Sum-rule bounds on the π polarizability of nitrosoethylene

Nitrosoethylene, C₂H₃NO, is the planar all-trans zigzag CH₂–CH–N–O, numbered 1 to 4 in that order. Its chain bonds lie in the yz plane at ±30° to +y, with the even atoms towards +z, and all its angles are 120°. It has C1–C2 = 1.34, C2–N3 = 1.41, N3–O4 = 1.21 and C–H = 1.09 Å. Ĥ is the Coulomb Hamiltonian of 4 π electrons (26 more are frozen) in 4 orbitals: π₁² π₂² of Hartree–Fock (RHF) in cc-pVDZ, and the 2 virtual π combinations closest to the STO-3G space. Its rounded integrals define a finite-basis problem, not the continuum one. Energies are in Eh, with totals counted from E(RHF) = −206.691 Eh. The Fock levels are π₁ −0.595 (46% on O4), π₂ −0.405, π₃ 0.125 (35% on N3) and π₄ 0.314 (42% on C2). Percentages are uncertified weights of orbitals on atoms and, below, of vectors in excitations i → a of the RHF determinant (only the largest are listed).

ψ is the lowest of 20 ¹A′ states (in Cs). An excited state n, at ω above it, has strength s = |⟨n|Y|ψ⟩|², where Y sums the electrons' coordinates. Bound α_yy = 2Σs/ω, and likewise α_zz, in atomic units, from the sums m_k = Σsωᵏ, which are expectation values in ψ, and a sharp floor under ω. Bounds are rounded outwards. Widths are taken from the printed bounds; other table entries, intermediate steps and diagnostics use unrounded values.

Y takes ψ into 19 excited ¹A′ states, as 79% π₂ → π₃, 9.3% π₁ → π₃ and 4.0% π₂ → π₄. The lowest (32% π₂ → π₃) has ω ≥ Δ = 0.329. Both ψ and Δ come from an untimed diagonalization, and are then verified. The sums are m₀ = 3.52661, m₁ = 1.48491, m₂ = 0.652366 and m₃ = 0.303878. Putting every ω at Δ gives Unsöld's α_yy ≤ 2m₀/Δ = 7.0532/0.329 ≈ 21.5. The mean is a₁ = m₁/m₀ = 0.42106, so by convexity α_yy ≥ 7.0532/0.42106 ≈ 16.75. With the variance b₁² = m₂/m₀ − a₁² ≈ 0.00769, the worst case is a 2×2 matrix with elements a₁, b₁ and a* that has one level at Δ. That needs a* = 0.329 + 0.00769/(0.42106 − 0.329) ≈ 0.413, so α_yy ≤ 7.0532/(0.42106 − 0.00769/0.4126) ≈ 17.53. From m₃ the true element is a₂ ≈ 0.6550, and 7.0532/(0.42106 − 0.00769/0.6550) ≈ 17.231 is a lower bound again. In general the sums through m_2k fix k Lanczos steps, and α_yy = 2m₀/(a₁ − b₁²/(a₂ − b₂²/…)). As the derivatives of 1/ω alternate in sign, this is too low when cut off after a_k (Gauss), and too high when closed by the a* that puts a pole at Δ (Radau):
k | a_k | b_k | a* | α_yy ≥ | ≤ | width/middle
1 | 0.4211 | 0.08771 | 0.4126 | 16.75 | 17.53 | 4.6%
2 | 0.6550 | 0.2324 | 0.5517 | 17.231 | 17.320 | 0.52%
3 | 1.033 | 0.3601 | 0.5985 | 17.274 | 17.288 | 0.081%
4 | 0.9574 | 0.5183 | 1.078 | 17.2818 | 17.2851 | 0.019%

The 4 steps take 0.2 ms. At k = 2, Gauss puts the rounded strengths 3.174 at 0.392 and 0.352 at 0.684, and Radau 1.068 at 0.329, 2.369 at 0.446 and 0.089 at 0.852. The uncertified spectrum's main lines are 0.521 at 0.329 (32% π₂ → π₃), 2.55 at 0.403 (61% π₂ → π₃) and 0.382 at 0.603 (37% π₁ → π₃). Radau's pole at Δ gives 37% of its bound, and the real level 18% of α_yy. The upper side has 39% of the unrounded slack. The oscillator strengths sum to 2m₁ = 2.97, against 4 active electrons.

Z takes ψ into 19 excited ¹A′ states, as 34% π₁ → π₄, 29% π₂ → π₄ and 18% π₂ → π₃. The lowest (32% π₂ → π₃) has ω ≥ Δ = 0.329. Here m₀ = 0.9010, so α_zz ≤ 1.802/0.329 ≈ 5.48, and then:
k | a_k | b_k | a* | α_zz ≥ | ≤ | width/middle
1 | 0.5570 | 0.1152 | 0.3872 | 3.23 | 3.45 | 6.6%
2 | 0.6207 | 0.2297 | 0.5550 | 3.364 | 3.389 | 0.74%
3 | 0.9673 | 0.3354 | 0.6018 | 3.3770 | 3.3806 | 0.11%

By each table's last row, the difference α_yy − α_zz lies in [13.9012, 13.9081], and its sign is settled at k = 1. At a frequency ν < 0.329, 2/ω becomes 1/(ω − ν) + 1/(ω + ν). At k = 4, the ν² coefficient of α_yy lies in [110.55, 110.98], and α_yy(ν) in:
ν | k = 1 | k = 2 | k = 4
0.099 | [17.7, 18.9] | [18.35, 18.52] | [18.4423, 18.4513]
0.2 | [21.6, 24.9] | [23.03, 23.81] | [23.359, 23.449]
0.3 | [34.0, 71.9] | [40.4, 58.2] | [43.7, 49.4]

Changing C1–C2 from 1.34 Å, with new orbitals:
C1–C2 | Δ | m₀ | a₁ | b₁ | α_yy at k = 1 | at k = 4
1.20 Å | 0.374 | 3.258 | 0.4604 | 0.0892 | [14.15, 14.70] | [14.5740, 14.5759]
1.50 Å | 0.286 | 3.773 | 0.3882 | 0.0929 | [19.4, 20.7] | [20.2061, 20.2107]
1.60 Å | 0.265 | 3.894 | 0.3724 | 0.0981 | [20.9, 22.6] | [21.9078, 21.9130]

So α_yy rises at each step from 1.20 Å to 1.60 Å.